Sum-rule bounds on the Van Vleck susceptibility of GeF⁺

GeF⁺ has a bond of 1.69 Å, with z pointing from Ge to F. Ĥ is the Coulomb Hamiltonian of 8 electrons (32 more are frozen) in 8 orbitals: 9σ² 4π⁴ 10σ² of Hartree–Fock (RHF) in aug-cc-pVDZ, and the 4 virtual combinations spanning their coupled response to a magnetic field along x. Its rounded integrals define a finite-basis problem, not the continuum one. Energies are in Eh, with totals counted from E(RHF) = −2174.532 Eh. The Fock levels are 9σ −1.000 (67% on F), 4π −0.895 (94% on F), 10σ −0.761 (79% on Ge), v₁ −0.234 (95% on Ge), v₂ 1.077, v₃ 1.196 and v₄ 1.365. Percentages are uncertified weights of orbitals on atoms and, below, of vectors in excitations i → a of the RHF determinant (only the largest are listed).

ψ is the lowest of 480 ¹A₁ states (in C₂v). An excited state n, at ω above it, has strength s = |⟨n|L_x|ψ⟩|², with the electrons' angular momentum taken about the centre of nuclear charge. Bound ξ_xx = ½Σs/ω in atomic units, from the sums m_k = Σsωᵏ, which are expectation values in ψ, and a sharp floor under ω. Bounds are rounded outwards. Widths are taken from the printed bounds; other table entries, intermediate steps and diagnostics use unrounded values.

L_x takes ψ into 444 excited ¹B₂ states, as 39% 4π → v₂, 29% 4π → v₄ and 18% 9σ → v₃. The lowest (96% 10σ → v₁) has ω ≥ Δ = 0.295. Both ψ and Δ come from an untimed diagonalization, and are then verified. The sums are m₀ = 32.6289, m₁ = 57.6346, m₂ = 105.990 and m₃ = 197.302. Putting every ω at Δ gives Unsöld's ξ_xx ≤ ½m₀/Δ = 16.314/0.295 ≈ 55.4. The mean is a₁ = m₁/m₀ = 1.7664, so by convexity ξ_xx ≥ 16.314/1.7664 ≈ 9.23. With the variance b₁² = m₂/m₀ − a₁² ≈ 0.1283, the worst case is a 2×2 matrix with elements a₁, b₁ and a* that has one level at Δ. That needs a* = 0.295 + 0.1283/(1.7664 − 0.295) ≈ 0.3822, so ξ_xx ≤ 16.314/(1.7664 − 0.1283/0.3822) ≈ 11.41. From m₃ the true element is a₂ ≈ 0.6428, and 16.314/(1.7664 − 0.1283/0.6428) ≈ 10.41 is a lower bound again. In general the sums through m_2k fix k Lanczos steps, and ξ_xx = ½m₀/(a₁ − b₁²/(a₂ − b₂²/…)). As the derivatives of 1/ω alternate in sign, this is too low when cut off after a_k (Gauss), and too high when closed by the a* that puts a pole at Δ (Radau):
k | a_k | b_k | a* | ξ_xx ≥ | ≤ | width/middle
1 | 1.766 | 0.3582 | 0.3822 | 9.23 | 11.41 | 21%
2 | 0.6428 | 0.5970 | 1.663 | 10.41 | 11.13 | 6.7%
3 | 2.061 | 1.099 | 3.330 | 10.92 | 11.10 | 1.6%
4 | 3.938 | 1.332 | 3.214 | 11.064 | 11.095 | 0.28%
5 | 4.126 | 1.029 | 1.456 | 11.0867 | 11.0926 | 0.053%
6 | 3.690 | 2.324 | 2.714 | 11.0887 | 11.0916 | 0.026%

The 6 steps take 0.5 ms. At k = 2, Gauss puts the rounded strengths 2.56 at 0.538 and 30.07 at 1.871, and Radau 1.55 at 0.295, 20.44 at 1.734 and 10.64 at 2.043. The uncertified spectrum's main lines are 1.51 at 0.296 (96% 10σ → v₁), 8.06 at 1.845 (32% 4π 10σ → v₁ v₃) and 14.0 at 1.930 (46% 9σ → v₃). Radau's pole at Δ gives 24% of its bound, and the real level 23% of ξ_xx. The upper side has 4.4% of the unrounded slack.

For comparison, coupled Hartree–Fock with all electrons and all of aug-cc-pVDZ gives ξ_xx = 12.9 (uncertified).

Changing Ge–F from 1.69 Å, with new orbitals:
Ge–F | Δ | m₀ | a₁ | b₁ | ξ_xx at k = 1 | at k = 6
1.50 Å | 0.308 | 26.13 | 1.796 | 0.383 | [7.27, 9.11] | [8.8546, 8.8599]
2.00 Å | 0.249 | 43.70 | 1.690 | 0.343 | [12.9, 16.4] | [15.354, 15.366]
2.30 Å | 0.180 | 52.08 | 1.570 | 0.408 | [16.5, 25.7] | [20.348, 20.427]
2.70 Å | 0.077 | 55.07 | 1.463 | 0.591 | [18.8, 68.6] | [30.3, 31.5]

So ξ_xx rises at each step from 1.50 Å to 2.70 Å.